A lower bound worked in full for glyoxylic acid (C₂H₂O₃), (4e, 4o)

The model geometry is planar Cs, with these bond lengths in Å: C1–O1 1.32; C1–O2 1.20; C1–C2 1.53; C2–O3 1.19; O1–H1 0.97; C2–H2 1.10. Angles: O1–C1–C2 113°, O2–C1–C2 123°, O3–C2–C1 125°, H2–C2–C1 112°, H1–O1–C1 112°. Dihedrals: O1–C1–C2–O3 0°, H1–O1–C1–C2 180°. H is the Coulomb Hamiltonian of 4 electrons in the 4 natural orbitals of a ¹A′ CASSCF/cc-pVDZ solution, with 17 inner orbitals (15 a′, 2 a″) kept full.

Orbitals (Cs labels; main atomic weights):
1 (a′): σ(C1–O2); O2 2p 63%, C1 2p 23%
2 (a″): π(C1–O2); O2 2p 68%, C1 2p 28%
3 (a″): π*(C1–O2); C1 2p 55%, O2 2p 30%
4 (a′): σ*(C1–O2); C1 2p 26%, C1 2s 25%, O2 2p 23%, non-valence 11%

With E_pq = Σ_σ a†_pσ a_qσ, and leaving out the constant energy of the nuclei and inner orbitals, H = Σ h_pq E_pq + ½ Σ (pq|rs)(E_pq E_rs − δ_qr E_ps). The integrals below, rounded to whole millihartrees (mEh), define this finite model, whose lower bounds say nothing about the continuum. Those not related to them by permutation symmetry are zero.
h₁₁ = −2951, h₂₂ = −2342, h₃₃ = −1820, h₄₄ = −1613, h₁₄ = 262, h₂₃ = −344
(11|11) = 821, (22|22) = 596, (33|33) = 598, (44|44) = 835, (11|22) = 623, (11|33) = 608, (11|44) = 800, (22|33) = 572, (22|44) = 629, (33|44) = 644
(12|12) = 48, (13|13) = 22, (14|14) = 200, (23|23) = 180, (24|24) = 34, (34|34) = 54
(11|14) = −89, (11|23) = 102, (12|13) = −2, (12|24) = −3, (12|34) = −45, (13|24) = −25, (13|34) = 7, (14|22) = −89, (14|23) = −150, (14|33) = −51, (14|44) = −85, (22|23) = 129, (23|33) = 83, (23|44) = 95, (24|34) = −2

Enclose its lowest singlet energy E by a trial state and a certificate short enough to check.

Energy bounds are rounded outwards (lower ones down, upper ones up), and floors on eigenvalues and the certificate's constant are rounded down. Gaps come from the printed energies.

The determinant Φ with occupations |2200⟩ has E₀ = 2h₁₁ + 2h₂₂ + (11|11) + (22|22) + 4(11|22) − 2(12|12) = −6773. These orthogonal functions have its spin:
E₃₂E₄₁Φ, with squared norm 4 and coupling to Φ −2(13|24) + 4(14|23) = −550
E₃₂²Φ/2, with coupling to Φ (23|23) = 180, lies −2h₂₂ + 2h₃₃ − (22|22) + (33|33) − 4(11|22) + 4(11|33) + 2(12|12) − 2(13|13) = 1038 above it
E₄₁²Φ/2, with coupling to Φ (14|14) = 200
E₃₁²E₄₂²Φ/4, with coupling to Φ 0
On Φ and these, H − E₀ has the lower triangle [0; −550, 8896; 180, −510, 1038; 200, −510, 0, 2742; 0, −550, 200, 180, 3808]. The coefficients 1, 0.05, −0.14, −0.06, 0.02 give E ≤ −6773 − 67.8728/1.0336 ≤ −6838.66. Full CI, which is numerically exact, gives E ≤ −6841.395, so the correlation energy E₀ − E is 68.395 mEh.

On 4 electrons, H is a sum over pairs of K = (h + h′)/3 + v, where h and h′ act on the pair's two electrons and v is their repulsion. A singlet has on average 3 singlet and 3 triplet pairs. Each costs at least K's lowest eigenvalue for its spin (the D condition). The normalized pair 11 has 2×(−2951)/3 + 821 = −1146.3, and 12 has (−2951 − 2342)/3 + 623 ± 48. Here are K's blocks, as rounded lower triangles, each with a floor on its eigenvalues that was proved by exact elimination.
Singlet 11, 14, 22, 23, 33, 44: [−1146.3; −2.4, −521.3; 48.0, −4.2, −965.3; −2.8, −70.0, 20.3, −635.3; 22.0, 9.9, 180.0, −44.8, −615.3; 200.0, 3.3, 34.0, −2.8, 54.0, −240.3] ≥ −1196.6
Singlet 12, 13, 24, 34: [−1093.3; −14.7, −960.3; −4.7, −195.0, −655.3; −175.0, 43.3, −21.7, −446.3] ≥ −1138.5
Triplet 12, 13, 24, 34: [−1189.3; −10.7, −1004.3; −1.3, 105.0, −723.3; 125.0, −29.3, −17.7, −554.3] ≥ −1213.3
Triplet 14, 23: [−921.3; −20.0, −995.3] ≥ −1000.4
So E ≥ −3×1196.6 − 3×1213.3 = −7229.7, a gap of 568% of the correlation energy.

Holes give the Q condition. The full shell has the Fock elements F₁₁ = −2951 + 821 + 2×623 − 48 + 2×608 − 22 + 2×800 − 200 = 1662, F₂₂ = −2342 + 596 + 2×623 − 48 + 2×572 − 180 + 2×629 − 34 = 1640, F₃₃ = −1820 + 598 + 2×608 − 22 + 2×572 − 180 + 2×644 − 54 = 2170, F₄₄ = −1613 + 835 + 2×800 − 200 + 2×629 − 34 + 2×644 − 54 = 3080, F₁₄ = −196 and F₂₃ = 266, and the energy tr(h + F) = −174. Its 4 holes have −F for h and the same repulsion, and form 3 singlet and 3 triplet pairs.
Singlet 11, 14, 22, 23, 33, 44: [−287.0; −33.5, −580.7; 48.0, −4.2, −497.3; −2.8, −70.0, 57.0, −518.0; 22.0, 9.9, 180.0, −8.0, −848.7; 200.0, −27.8, 34.0, −2.8, 54.0, −1218.3] ≥ −1265.9
Singlet 12, 13, 24, 34: [−429.7; 11.3, −647.3; −26.7, −195.0, −910.3; −175.0, 21.3, 4.3, −1052.0] ≥ −1099.7
Triplet 12, 13, 24, 34: [−525.7; 15.3, −691.3; 20.7, 105.0, −978.3; 125.0, −7.3, 8.3, −1160.0] ≥ −1184.2
Triplet 14, 23: [−980.7; −20.0, −878.0] ≥ −984.5
So E ≥ −174 − 3×1265.9 − 3×1184.2 = −7524.3, a gap of 998%.

Subtracting squares first does better. Let γ_pq = ⟨E_pq⟩ and Γ_pq,rs = Σ_στ ⟨a†_pσ a†_qτ a_sτ a_rσ⟩ = Γ_qp,sr = Γ_rs,pq in a real state, so that ⟨H⟩ = Σ h_pq γ_pq + ½ Σ (pr|qs) Γ_pq,rs. ‖B‖² is ⟨B†B⟩ summed over any spin components, P†_pq = a†_p↑a†_q↓ + a†_q↑a†_p↓ (one term if p = q), T†_pq creates a normalized triplet pair, and σ_pq = a†_p σ a_q with Pauli's matrices.
s₁ = ‖T†₁₄‖² = 3 − 1.5γ₁₁ − 1.5γ₄₄ + 0.5Γ₁₄,₁₄ − 0.5Γ₁₄,₄₁
s₂ = ‖E₂₃ − 0.69E₁₄ + 0.22E₃₂ − 0.14E₄₁‖² = 0.0196γ₁₁ + 0.0484γ₂₂ + γ₃₃ + 0.4761γ₄₄ + 0.4957Γ₁₄,₄₁ + 1.0484Γ₂₃,₃₂ + 0.1932Γ₁₁,₄₄ − 0.5836Γ₁₂,₄₃ − 1.4416Γ₁₃,₄₂ + 0.44Γ₂₂,₃₃
s₃ = ‖E₁₂ − 0.63E₄₃‖² = γ₂₂ + 0.3969γ₃₃ + Γ₁₂,₂₁ + 0.3969Γ₃₄,₄₃ − 1.26Γ₁₃,₂₄
s₄ = ‖P†₁₁ + 0.2P†₂₂ + 0.08P†₄₄ + 0.06P†₃₃‖² = 1.05 − γ₁₁ − 0.04γ₂₂ − 0.0036γ₃₃ − 0.0064γ₄₄ + 0.5Γ₁₁,₁₁ + 0.02Γ₂₂,₂₂ + 0.0018Γ₃₃,₃₃ + 0.0032Γ₄₄,₄₄ + 0.2Γ₁₁,₂₂ + 0.06Γ₁₁,₃₃ + 0.08Γ₁₁,₄₄ + 0.012Γ₂₂,₃₃ + 0.016Γ₂₂,₄₄ + 0.0048Γ₃₃,₄₄
s₅ = ‖P†₂₂ + 0.51P†₂₃ + 0.11P†₃₃ − 0.09P†₁₄‖² = 1.5485 − 0.0081γ₁₁ − 1.2601γ₂₂ − 0.2722γ₃₃ − 0.0081γ₄₄ − 1.1322γ₂₃ + 0.0081Γ₁₄,₁₄ + 0.0081Γ₁₄,₄₁ + 0.5Γ₂₂,₂₂ + 0.2601Γ₂₃,₂₃ + 0.2601Γ₂₃,₃₂ + 0.00605Γ₃₃,₃₃ − 0.18Γ₁₄,₂₂ − 0.0918Γ₁₄,₂₃ − 0.0918Γ₁₄,₃₂ − 0.0198Γ₁₄,₃₃ + 1.02Γ₂₂,₂₃ + 0.11Γ₂₂,₃₃ + 0.1122Γ₂₃,₃₃
s₆ = ‖E₁₄ − 0.1E₃₂ + 0.07E₄₁ + 0.06E₃₃‖² = 0.0049γ₁₁ + 0.01γ₂₂ + 0.0036γ₃₃ + γ₄₄ − 0.012γ₂₃ + 1.0049Γ₁₄,₄₁ + 0.01Γ₂₃,₃₂ + 0.0036Γ₃₃,₃₃ + 0.14Γ₁₁,₄₄ − 0.2Γ₁₂,₄₃ − 0.014Γ₁₃,₄₂ + 0.1284Γ₁₃,₄₃ − 0.012Γ₂₃,₃₃
s₇ = ‖σ₁₄ − 0.48σ₂₃ + 0.1σ₃₂ − 0.08σ₄₁‖² = 0.0192γ₁₁ + 0.03γ₂₂ + 0.6912γ₃₃ + 3γ₄₄ − 2.0128Γ₁₄,₁₄ − 1.0064Γ₁₄,₄₁ − 0.4808Γ₂₃,₂₃ − 0.2404Γ₂₃,₃₂ + 0.48Γ₁₁,₄₄ − 0.5536Γ₁₂,₃₄ − 0.2768Γ₁₂,₄₃ + 1.952Γ₁₃,₂₄ + 0.976Γ₁₃,₄₂ + 0.288Γ₂₂,₃₃
s₈ = ‖E₁₃ − 0.89E₂₄‖² = γ₃₃ + 0.7921γ₄₄ + Γ₁₃,₃₁ + 0.7921Γ₂₄,₄₂ − 1.78Γ₁₄,₃₂
s₉ = ‖P†₂₂ − 0.21P†₁₁ + 0.15P†₃₃ + 0.03P†₄₄‖² = 1.0675 − 0.0441γ₁₁ − γ₂₂ − 0.0225γ₃₃ − 0.0009γ₄₄ + 0.02205Γ₁₁,₁₁ + 0.5Γ₂₂,₂₂ + 0.01125Γ₃₃,₃₃ + 0.00045Γ₄₄,₄₄ − 0.21Γ₁₁,₂₂ − 0.0315Γ₁₁,₃₃ − 0.0063Γ₁₁,₄₄ + 0.15Γ₂₂,₃₃ + 0.03Γ₂₂,₄₄ + 0.0045Γ₃₃,₄₄
s₁₀ = ‖E₂₄ + 0.89E₁₃‖² = 0.7921γ₃₃ + γ₄₄ + 0.7921Γ₁₃,₃₁ + Γ₂₄,₄₂ + 1.78Γ₁₄,₃₂

In ⟨H⟩ − 128.2s₁ − 276s₂ − 161.3s₃ − 279s₄ − 55s₅ − 505s₆ − 47s₇ − 109.9s₈ − 48s₉ − 29s₁₀, these coefficients change:
constant: −3×128.2 − 1.05×279 − 1.5485×55 − 1.0675×48 ≥ −813.96
γ₁₁: −2951 + 1.5×128.2 − 0.0196×276 + 279 + 0.0081×55 − 0.0049×505 − 0.0192×47 + 0.0441×48 ≈ −2485.92
γ₂₂: −2342 − 0.0484×276 − 161.3 + 0.04×279 + 1.2601×55 − 0.01×505 − 0.03×47 + 48 ≈ −2394.65
γ₃₃: −1820 − 276 − 0.3969×161.3 + 0.0036×279 + 0.2722×55 − 0.0036×505 − 0.6912×47 − 109.9 + 0.0225×48 − 0.7921×29 ≈ −2310.14
γ₄₄: −1613 + 1.5×128.2 − 0.4761×276 + 0.0064×279 + 0.0081×55 − 505 − 3×47 − 0.7921×109.9 + 0.0009×48 − 29 ≈ −2311.88
γ₂₃: −688 + 1.1322×55 + 0.012×505 ≈ −619.67
Γ₁₁,₁₁: 410.5 − 0.5×279 − 0.02205×48 ≈ 269.94
Γ₁₂,₂₁: 48 − 161.3 = −113.3
Γ₁₃,₃₁: 22 − 109.9 − 0.7921×29 ≈ −110.87
Γ₁₄,₁₄: 800 − 0.5×128.2 − 0.0081×55 + 2.0128×47 ≈ 830.06
Γ₁₄,₄₁: 200 + 0.5×128.2 − 0.4957×276 − 0.0081×55 − 1.0049×505 + 1.0064×47 ≈ −333.33
Γ₂₂,₂₂: 298 − 0.02×279 − 0.5×55 − 0.5×48 = 240.92
Γ₂₃,₂₃: 572 − 0.2601×55 + 0.4808×47 ≈ 580.29
Γ₂₃,₃₂: 180 − 1.0484×276 − 0.2601×55 − 0.01×505 + 0.2404×47 ≈ −117.42
Γ₂₄,₄₂: 34 − 0.7921×109.9 − 29 ≈ −82.05
Γ₃₃,₃₃: 299 − 0.0018×279 − 0.00605×55 − 0.0036×505 − 0.01125×48 ≈ 295.81
Γ₃₄,₄₃: 54 − 0.3969×161.3 ≈ −10.02
Γ₄₄,₄₄: 417.5 − 0.0032×279 − 0.00045×48 ≈ 416.59
Γ₁₁,₂₂: 48 − 0.2×279 + 0.21×48 = 2.28
Γ₁₁,₃₃: 22 − 0.06×279 + 0.0315×48 ≈ 6.77
Γ₁₁,₄₄: 200 − 0.1932×276 − 0.08×279 − 0.14×505 − 0.48×47 + 0.0063×48 ≈ 31.4
Γ₁₂,₃₄: −50 + 0.5536×47 ≈ −23.98
Γ₁₂,₄₃: −300 + 0.5836×276 + 0.2×505 + 0.2768×47 ≈ −24.92
Γ₁₃,₂₄: −90 + 1.26×161.3 − 1.952×47 ≈ 21.49
Γ₁₃,₄₂: −300 + 1.4416×276 + 0.014×505 − 0.976×47 ≈ 59.08
Γ₁₃,₄₃: −102 − 0.1284×505 ≈ −166.84
Γ₁₄,₂₂: −6 + 0.18×55 = 3.9
Γ₁₄,₂₃: −90 + 0.0918×55 ≈ −84.95
Γ₁₄,₃₂: −50 + 0.0918×55 + 1.78×109.9 − 1.78×29 ≈ 99.05
Γ₁₄,₃₃: 14 + 0.0198×55 ≈ 15.09
Γ₂₂,₂₃: 258 − 1.02×55 = 201.9
Γ₂₂,₃₃: 180 − 0.44×276 − 0.012×279 − 0.11×55 − 0.288×47 − 0.15×48 ≈ 28.43
Γ₂₂,₄₄: 34 − 0.016×279 − 0.03×48 ≈ 28.1
Γ₂₃,₃₃: 166 − 0.1122×55 + 0.012×505 ≈ 165.89
Γ₃₃,₄₄: 54 − 0.0048×279 − 0.0045×48 ≈ 52.44
Sharing each, unrounded, among its equal moments gives new integrals, and a new K.
Singlet 11, 14, 22, 23, 33, 44: [−1117.40; −2.36, −1102.54; 2.28, 2.76, −1114.60; −2.83, 7.05, −3.29, −1105.39; 6.77, 10.67, 28.43, −28.76, −948.48; 31.40, 3.30, 28.10, −2.83, 52.44, −708.08] ≥ −1120.42
Singlet 12, 13, 24, 34: [−1117.16; −3.28, −1101.56; −4.67, 40.29, −1021.90; −24.45, 10.91, −10.28, −906.69] ≥ −1120.43
Triplet 12, 13, 24, 34: [−890.56; 0.72, −879.82; −1.33, −18.79, −857.79; 0.47, 3.09, −6.28, −886.65] ≥ −890.66
Triplet 14, 23: [−435.88; −92.00, −870.56] ≥ −889.23
So E ≥ −813.96 − 3×1120.43 − 3×890.66 = −6847.23, a gap of 8.5%, and with the short trial state −6847.23 ≤ E ≤ −6838.66.

What each square buys, with the weights optimized afresh each time:
square | E ≥ with those up to it | E ≥ with all but it
s₁ | −7090 | −6944.5
s₂ | −6998.6 | −6976.8
s₃ | −6985.1 | −6963.3
s₄ | −6911.8 | −6934.3
s₅ | −6886.1 | −6876.7
s₆ | −6862.8 | −6885.6
s₇ | −6857.7 | −6854.7
s₈ | −6849.4 | −6857.4
s₉ | −6848.6 | −6849.4
s₁₀ | −6847.0 | −6848.6

A semidefinite program over all squares of aa, a†a† and a†a (DQG) certifies −6842.733 (a gap of 2.0%, in 0.02 s). Adding T1 and T2′, the sums of two squares of cubic operators whose three-electron terms cancel, gives −6841.438 (a gap of 0.063%, in 0.06 s).